Magnetization curves of an Ising model on the hexagonal lattice of chains, with J₁, J₂, J₃, J₄ and J₆

The infinite hexagonal lattice of chains consists of the integer points (x, y, z), with metric R² = 3x² + 3xy + 3y² + 2z². Each site has a spin σ = ±1, and H = Σ J σᵢσⱼ, counting each pair once, with couplings labelled by symmetry class.

class | R² | example | pairs per site
1 | 2 | (0,0,0) to (0,0,1) | 1
2 | 3 | (0,0,0) to (1,0,0) | 3
3 | 5 | (0,0,0) to (1,0,1) | 6
4 | 8 | (0,0,0) to (0,0,2) | 1
6 | 11 | (0,0,0) to (1,0,2), Δz = ±2 | 6

Bound the least energy per site E₀ at each magnetization M from 0 to 1, for (J₁, J₂, J₃, J₄, J₆) = (5, 2, 1, 2, 1), (6, 4, 3, 4, 1), (4, 3, 1, 1, 1), (20, 18, 14, 17, −15) and (10, 1, 4, 1, 1).

With spatial averages M = ⟨σ⟩ and C = ⟨σᵢσⱼ⟩, the energy per site is E = J₁C₁ + 3J₂C₂ + 6J₃C₃ + J₄C₄ + 6J₆C₆. An inequality that holds in every state of a small cluster can be averaged over all the cluster's symmetry images. That makes it a linear constraint on these moments in any configuration, periodic or not. Below, a, b, c, … are the values on a cluster's sites, in order, and brackets give the classes of their pairs. Coexisting domains of two structures attain the chord between their points (M, E). Kanamori's method proves a chord to be E₀ by writing E minus the chord as a sum of nonnegative terms.

For (5, 2, 1, 2, 1), E = 5C₁ + 6C₂ + 6C₃ + 2C₄ + 6C₆. A search of periodic cells suggests these structures, with moments (M, C₁, C₂, C₃, C₄, C₆):
I: σ = −1 only where y + z ≡ 0 mod 2 (2-site cell); (0, −1, −1/3, 1/3, 1, −1/3); E = −5
II: σ = −1 only where 3x − 3y − z ≡ 0, 2, 4, 6 mod 9 (9-site cell); (1/9, −7/9, −1/3, 1/3, 5/9, −1/3); E = −43/9
III: σ = −1 only where 2x − 2y + 3z ≡ 0, 1 mod 6 (6-site cell); (1/3, −1/3, −1/3, 1/3, 1, −1/3); E = −5/3
IV: σ = −1 only where 3x − 3y − z ≡ 0, 2 mod 9 (9-site cell); (5/9, 1/9, 1/9, 1/3, 5/9, 1/9); E = 5
V: σ = −1 only where 4x − 4y + 3z ≡ 0, 5 mod 12 (12-site cell); (2/3, 1/3, 1/3, 1/2, 1/3, 1/3); E = 28/3
VI: σ = −1 only at (0,0,0), with periods (1,1,0), (−1,2,0), (0,0,3) (9-site cell); (7/9, 5/9, 5/9, 5/9, 5/9, 5/9); E = 125/9
VII: σ = +1 everywhere; (1, 1, 1, 1, 1, 1); E = 25

On the 5-site cluster a (0,0,0), b (0,1,0), c (0,0,1), d (0,0,2), e (1,0,2) [ac, cd in class 1; ab, de in 2; bc, ce in 3; ad in 4; ae, bd, be in 6], ⟨(a+b+c+d+e)²⟩ = 5 + 4C₁ + 4C₂ + 4C₃ + 2C₄ + 6C₆ ≥ 1, as the sum is odd, so L₁ = 2 + 2C₁ + 2C₂ + 2C₃ + C₄ + 3C₆ ≥ 0.
On the 6-site cluster a (0,0,0), b (1,0,0), c (0,1,0), d (0,0,1), e (1,0,1), f (0,1,1) [ad, be, cf in 1; ab, ac, bc, de, df, ef in 2; ae, af, bd, bf, cd, ce in 3], ⟨(a+b+c+d+e+f−1)²⟩ = 7 − 12M + 6C₁ + 12C₂ + 12C₃ ≥ 1, so L₂ = 1 − 2M + C₁ + 2C₂ + 2C₃ ≥ 0.
Chord I–II is exact, as E − (2M − 5) = 2L₁ + L₂ ≥ 0.
On (0,0,0), (0,0,1) [in class 1], L₃ = ⟨(1−a)(1−b)⟩ = 1 − 2M + C₁ ≥ 0.
On a (0,0,0), b (1,0,0), c (0,1,0), d (0,0,2), e (1,0,2), f (0,1,2) [ab, ac, bc, de, df, ef in 2; ad, be, cf in 4; ae, af, bd, bf, cd, ce in 6], ⟨(a+b+c+d+e+f−1)²⟩ = 7 − 12M + 12C₂ + 6C₄ + 12C₆ ≥ 1, so L₄ = 1 − 2M + 2C₂ + C₄ + 2C₆ ≥ 0.
On a (0,0,0), b (1,0,0), c (0,1,0), d (0,0,1), e (1,0,1), f (0,1,1), g (0,0,2), k (1,0,2), l (0,1,2) [ad, be, cf, dg, ek, fl in 1; ab, ac, bc, de, df, ef, gk, gl, kl in 2; ae, af, bd, bf, cd, ce, dk, dl, eg, el, fg, fk in 3; ag, bk, cl in 4; ak, al, bg, bl, cg, ck in 6], ⟨(a+b+c+d+e+f+g+k+l−2)²⟩ = 13 − 36M + 12C₁ + 18C₂ + 24C₃ + 6C₄ + 12C₆ ≥ 1, so L₅ = 2 − 6M + 2C₁ + 3C₂ + 4C₃ + C₄ + 2C₆ ≥ 0.
On a (0,0,−1), b (0,0,0), c (0,1,0), d (1,0,1), e (0,1,1), f (1,0,2), add these lines, whose means follow the arrows:
  −(a + b + c + d + e + f) → −6M
  ab + ce + df → 3C₁
  bc + de → 2C₂
  ac + bd + be + cd → 4C₃
  2ae + ad + bf + cf → 5C₆
Over 2⁶ states the least sum is −4, so L₆ = 4 − 6M + 3C₁ + 2C₂ + 4C₃ + 5C₆ ≥ 0.
Chord II–III is exact, as E − (14M − 19/3) = (1/15)L₂ + (8/5)L₃ + (14/15)L₄ + (16/15)L₅ + (2/5)L₆ ≥ 0.
On (0,0,0), (1,0,2) [in class 6], L₇ = ⟨(1−a)(1−b)⟩ = 1 − 2M + C₆ ≥ 0.
On (0,0,0), (1,0,0) [in class 2], L₈ = ⟨(1−a)(1−b)⟩ = 1 − 2M + C₂ ≥ 0.
On the sites of L₄, ⟨(a+b+c+d+e+f−3)²⟩ = 15 − 36M + 12C₂ + 6C₄ + 12C₆ ≥ 1, so L₉ = 7 − 18M + 6C₂ + 3C₄ + 6C₆ ≥ 0.
On the sites of L₅, ⟨(a+b+c+d+e+f+g+k+l−4)²⟩ = 25 − 72M + 12C₁ + 18C₂ + 24C₃ + 6C₄ + 12C₆ ≥ 1, so L₁₀ = 4 − 12M + 2C₁ + 3C₂ + 4C₃ + C₄ + 2C₆ ≥ 0.
Chord III–IV is exact, as E − (30M − 35/3) = 2L₃ + 2L₇ + (1/2)L₈ + (1/6)L₉ + (3/2)L₁₀ ≥ 0.
On the sites of L₅, ⟨(a+b+c+d+e+f+g+k+l−6)²⟩ = 45 − 108M + 12C₁ + 18C₂ + 24C₃ + 6C₄ + 12C₆ ≥ 1, so L₁₁ = 22 − 54M + 6C₁ + 9C₂ + 12C₃ + 3C₄ + 6C₆ ≥ 0.
Chord IV–V is exact, as E − (39M − 50/3) = 2L₃ + 2L₇ + (1/2)L₈ + (1/6)L₉ + (1/2)L₁₁ ≥ 0.
On (0,0,0), (0,0,2) [in class 4], L₁₂ = ⟨(1−a)(1−b)⟩ = 1 − 2M + C₄ ≥ 0.
Chord V–VI is exact, as E − (41M − 18) = 2L₃ + 3L₇ + (3/2)L₈ + (1/2)L₁₁ + (1/2)L₁₂ ≥ 0.
On (0,0,0), (1,0,1) [in class 3], L₁₃ = ⟨(1−a)(1−b)⟩ = 1 − 2M + C₃ ≥ 0.
Chord VI–VII is exact, as E − (50M − 25) = 5L₃ + 6L₇ + 6L₈ + 2L₁₂ + 6L₁₃ ≥ 0.

So in a field, with energy E − hM, M = 0 for 0 < h < 2, M = 1/9 for 2 < h < 14, M = 1/3 for 14 < h < 30, M = 5/9 for 30 < h < 39, M = 2/3 for 39 < h < 41, M = 7/9 for 41 < h < 50 and M = 1 for h > 50. A linear program at fixed M also bounds E₀, starting from the range that the one-site moment leaves each term alone (Fréchet's inequalities). The table gives its bound at the M of I, II, III, IV, V and VI as larger clusters are admitted, and the worst gap there, relative to the 412/81 by which II beats a random arrangement with the same M, which has E = 25/81.

M | 0 | 1/9 | 1/3 | 5/9 | 2/3 | 7/9 | gap
each term alone (Fréchet) | −25 | −175/9 | −25/3 | 25/9 | 25/3 | 125/9 | 393%
plus L on ≤ 5 sites | −9 | −71/9 | −17/3 | 25/9 | 25/3 | 125/9 | 79%
plus L on ≤ 6 sites | −5 | −43/9 | −67/21 | 11/3 | 25/3 | 125/9 | 30%
plus L on ≤ 9 sites | −5 | −43/9 | −5/3 | 5 | 28/3 | 125/9 | 0

For (6, 4, 3, 4, 1), E = 6C₁ + 12C₂ + 18C₃ + 4C₄ + 6C₆. The candidates are:
VIII: σ = −1 only where 2x − 2y − z ≡ 0, 1, 2 mod 6 (6-site cell); (0, 1/3, −1/3, −1/3, −1/3, 1/3); E = −22/3
IX: σ = −1 only where 3x − 3y − z ≡ 0, 1, 2, 3 mod 9 (9-site cell); (1/9, 5/9, −1/3, −1/3, 1/9, −1/9); E = −62/9
X: σ = −1 only where x − y ≡ 0 mod 3 (3-site cell); (1/3, 1, −1/3, −1/3, 1, −1/3); E = −2
XI: σ = −1 only where 3x − 3y − z ≡ 0, 1 mod 9 (9-site cell); (5/9, 5/9, 1/9, 1/9, 1/9, 1/3); E = 82/9
VI: M = 7/9, E = 230/9
VII: M = 1, E = 46

On (0,0,0), (0,0,1), (0,0,2) [ab, bc in 1; ac in 4], (a−b+c)² ≥ 1 gives L₁₄ = 1 − 2C₁ + C₄ ≥ 0.
On (0,0,0), (0,1,0), (1,0,1) [ab in 2; ac, bc in 3], (a+b+c)² ≥ 1 gives L₁₅ = 1 + C₂ + 2C₃ ≥ 0.
On the tetrahedron a (0,0,−1), b (1,0,0), c (0,1,0), d (0,0,1) [bc in 2; ab, ac, bd, cd in 3; ad in 4], ⟨(a+b+c+d−1)²⟩ = 5 − 8M + 2C₂ + 8C₃ + 2C₄ ≥ 1, so L₁₆ = 2 − 4M + C₂ + 4C₃ + C₄ ≥ 0.
On the sites of L₅, ⟨(a+b+c+d+e+f+g+k+l)²⟩ = 9 + 12C₁ + 18C₂ + 24C₃ + 6C₄ + 12C₆ ≥ 1, so L₁₇ = 4 + 6C₁ + 9C₂ + 12C₃ + 3C₄ + 6C₆ ≥ 0.
Chord VIII–IX is exact, as E − (4M − 22/3) = (2/3)L₂ + (1/3)L₁₄ + L₁₅ + (2/3)L₁₆ + L₁₇ ≥ 0.
Chord IX–X is exact, as E − (22M − 28/3) = (2/3)L₂ + 3L₅ + (1/3)L₁₄ + L₁₅ + (2/3)L₁₆ ≥ 0.
On the tetrahedron a (1,0,0), b (0,1,0), c (0,0,1), d (0,0,2) [cd in 1; ab in 2; ac, bc in 3; ad, bd in 6], ⟨(a+b+c−d−1)²⟩ = 5 − 4M − 2C₁ + 2C₂ + 4C₃ − 4C₆ ≥ 1, so L₁₈ = 2 − 2M − C₁ + C₂ + 2C₃ − 2C₆ ≥ 0.
Chord X–XI is exact, as E − (50M − 56/3) = (1/3)L₈ + (11/3)L₁₀ + 2L₁₃ + (1/3)L₁₄ + (2/3)L₁₈ ≥ 0.
Chord XI–VI is exact, as E − (74M − 32) = 3L₈ + L₁₁ + L₁₂ + 6L₁₃ ≥ 0.
Chord VI–VII is exact, as E − (92M − 46) = 6L₃ + 6L₇ + 12L₈ + 4L₁₂ + 18L₁₃ ≥ 0.
So M = 0 for 0 < h < 4, M = 1/9 for 4 < h < 22, M = 1/3 for 22 < h < 50, M = 5/9 for 50 < h < 74, M = 7/9 for 74 < h < 92 and M = 1 for h > 92. At M = 1/9 the linear program's bound, with Fréchet's inequalities always kept, drops from −62/9 to −106/15 without L₂, −22/3 without L₁₅ and −70/9 without L₁₆. No other single L matters there.

For (4, 3, 1, 1, 1), E = 4C₁ + 9C₂ + 6C₃ + C₄ + 6C₆. The candidates are:
I: M = 0, E = −6
II: M = 1/9, E = −50/9
III: M = 1/3, E = −10/3
IV: M = 5/9, E = 14/3
XII: σ = −1 only where 2x − 2y + 3z ≡ 0 mod 6 (6-site cell); (2/3, 1/3, 1/3, 1/3, 1, 1/3); E = 28/3
VI: M = 7/9, E = 130/9
VII: M = 1, E = 26

On (0,0,0), (0,1,0), (1,0,2) [ab in 2; ac, bc in 6], (a+b+c)² ≥ 1 gives L₁₉ = 1 + C₂ + 2C₆ ≥ 0.
On a (0,0,0), b (1,0,0), c (0,1,0), d (0,0,1), e (0,0,2) [ad, de in 1; ab, ac, bc in 2; bd, cd in 3; ae in 4; be, ce in 6], ⟨(a+b+c+d+e)²⟩ = 5 + 4C₁ + 6C₂ + 4C₃ + 2C₄ + 4C₆ ≥ 1, so L₂₀ = 2 + 2C₁ + 3C₂ + 2C₃ + C₄ + 2C₆ ≥ 0.
Chord I–II is exact, as E − (4M − 6) = 2L₂ + 2L₁₉ + L₂₀ ≥ 0.
Chord II–III is exact, as E − (10M − 20/3) = (7/3)L₂ + L₃ + (2/3)L₄ + (1/3)L₅ + 2L₁₉ ≥ 0.
On a (0,0,−1), b (0,0,0), c (1,0,0), d (0,1,0), e (1,0,1), f (0,1,1) [ab, ce, df in 1; bc, bd, cd, ef in 2; ac, ad, be, bf, cf, de in 3; ae, af in 6], ⟨(a+b+c+d+e+f−3)²⟩ = 15 − 36M + 6C₁ + 8C₂ + 12C₃ + 4C₆ ≥ 1, so L₂₁ = 7 − 18M + 3C₁ + 4C₂ + 6C₃ + 2C₆ ≥ 0.
Chord III–IV is exact, as E − (36M − 46/3) = L₃ + (10/3)L₇ + (14/3)L₈ + L₁₀ + (1/3)L₂₁ ≥ 0.
Chord IV–XII is exact, as E − (42M − 56/3) = L₃ + (10/3)L₇ + (14/3)L₈ + (1/3)L₁₁ + (1/3)L₂₁ ≥ 0.
Chord XII–VI is exact, as E − (46M − 64/3) = 2L₃ + 4L₇ + 6L₈ + (1/3)L₁₁ + 2L₁₃ ≥ 0.
Chord VI–VII is exact, as E − (52M − 26) = 4L₃ + 6L₇ + 9L₈ + L₁₂ + 6L₁₃ ≥ 0.
So M = 0 for 0 < h < 4, M = 1/9 for 4 < h < 10, M = 1/3 for 10 < h < 36, M = 5/9 for 36 < h < 42, M = 2/3 for 42 < h < 46, M = 7/9 for 46 < h < 52 and M = 1 for h > 52.

For (20, 18, 14, 17, −15), E = 20C₁ + 54C₂ + 84C₃ + 17C₄ − 90C₆. The candidates are:
XIII: σ = −1 only where z ≡ 0 mod 2 (2-site cell); (0, −1, 1, −1, 1, 1); E = −123
XIV: σ = −1 only where 2x − 2y − z ≡ 0, 2 mod 6 (6-site cell); (1/3, −1/3, 1/3, −1/3, 1/3, 2/3); E = −71
XV: σ = −1 only where 2y + z ≡ 0 mod 4 (4-site cell); (1/2, 0, 1/3, 0, 0, 2/3); E = −42
XVI: σ = −1 only where 2x − 2y − z ≡ 0 mod 6 (6-site cell); (2/3, 1/3, 1/3, 1/3, 1/3, 2/3); E = −5/3
VII: M = 1, E = 85

On the sites of L₁₉, (a+b−c)² ≥ 1 gives L₂₂ = 1 + C₂ − 2C₆ ≥ 0.
On the straight row a (0,0,−1), b (0,0,0), c (0,0,1), d (0,0,2) [ab, bc, cd in 1; ac, bd in 4; ad in a further class 10, with R² = 18], ⟨(a+b+c+d−1)²⟩ = 5 − 8M + 6C₁ + 4C₄ + 2C₁₀ ≥ 1, so 2 − 4M + 3C₁ + 2C₄ + C₁₀ ≥ 0. On the tetrahedron a (0,0,−2), b (1,0,0), c (0,1,0), d (0,0,1) [bc in 2; bd, cd in 3; ab, ac in 6; ad in 10], ⟨(b+c+d−a−1)²⟩ = 5 − 4M + 2C₂ + 4C₃ − 4C₆ − 2C₁₀ ≥ 1, so 2 − 2M + C₂ + 2C₃ − 2C₆ − C₁₀ ≥ 0. Adding these two cancels C₁₀ and leaves L₂₃ = 4 − 6M + 3C₁ + C₂ + 2C₃ + 2C₄ − 2C₆ ≥ 0.
Chord XIII–XIV is exact, as E − (156M − 123) = 2L₂ + 48L₁₃ + 5L₁₆ + 39L₂₂ + 6L₂₃ ≥ 0.
On the sites of L₂, ⟨(a+b+c+d+e+f−3)²⟩ = 15 − 36M + 6C₁ + 12C₂ + 12C₃ ≥ 1, so L₂₄ = 7 − 18M + 3C₁ + 6C₂ + 6C₃ ≥ 0.
Chord XIV–XV is exact, as E − (174M − 129) = 38L₁₃ + 10L₁₈ + (53/2)L₂₂ + (17/2)L₂₃ + (3/2)L₂₄ ≥ 0.
Chord XV–XVI is exact, as E − (242M − 163) = (31/2)L₃ + 17L₁₂ + 75L₁₃ + 45L₂₂ + (3/2)L₂₄ ≥ 0.
Chord XVI–VII is exact, as E − (260M − 175) = 20L₃ + 9L₈ + 17L₁₂ + 84L₁₃ + 45L₂₂ ≥ 0.
So M = 0 for 0 < h < 156, M = 1/3 for 156 < h < 174, M = 1/2 for 174 < h < 242, M = 2/3 for 242 < h < 260 and M = 1 for h > 260.

For (10, 1, 4, 1, 1), E = 10C₁ + 3C₂ + 24C₃ + C₄ + 6C₆. The candidates are:
XIII: M = 0, E = −24
XVII: σ = −1 only where z ≡ 0 mod 3 (3-site cell); (1/3, −1/3, 1, −1/3, −1/3, −1/3); E = −32/3
XVIII: σ = −1 only at (0,0,0), (0,1,0), with periods (1,1,0), (−1,2,0), (0,0,3) (9-site cell); (5/9, 1/9, 5/9, 1/9, 1/9, 1/9); E = 56/9
VI: M = 7/9, E = 220/9
VII: M = 1, E = 44

On the tetrahedron a (0,0,−1), b (0,0,0), c (0,1,0), d (1,0,1) [ab in 1; bc in 2; ac, bd, cd in 3; ad in 6], ⟨(a+b+c+d−1)²⟩ = 5 − 8M + 2C₁ + 2C₂ + 6C₃ + 2C₆ ≥ 1, so L₂₅ = 2 − 4M + C₁ + C₂ + 3C₃ + C₆ ≥ 0.
Chord XIII–XVII is exact, as E − (40M − 24) = 4L₃ + 2L₁₃ + L₁₆ + 6L₂₅ + 4(1 − C₂) ≥ 0.
Chord XVII–XVIII is exact, as E − (76M − 36) = 8L₃ + 4L₇ + L₁₀ + 20L₁₃ ≥ 0.
Chord XVIII–VI is exact, as E − (82M − 118/3) = 8L₃ + 4L₇ + (1/3)L₁₁ + 20L₁₃ ≥ 0.
Chord VI–VII is exact, as E − (88M − 44) = 10L₃ + 6L₇ + 3L₈ + L₁₂ + 24L₁₃ ≥ 0.
So M = 0 for 0 < h < 40, M = 1/3 for 40 < h < 76, M = 5/9 for 76 < h < 82, M = 7/9 for 82 < h < 88 and M = 1 for h > 88. At M = 0 the linear program's bound drops from −24 to −28 without L₂₅. No other single L matters there.

The searches whose results were kept took 0.4 s, with candidate clusters and inequalities already listed.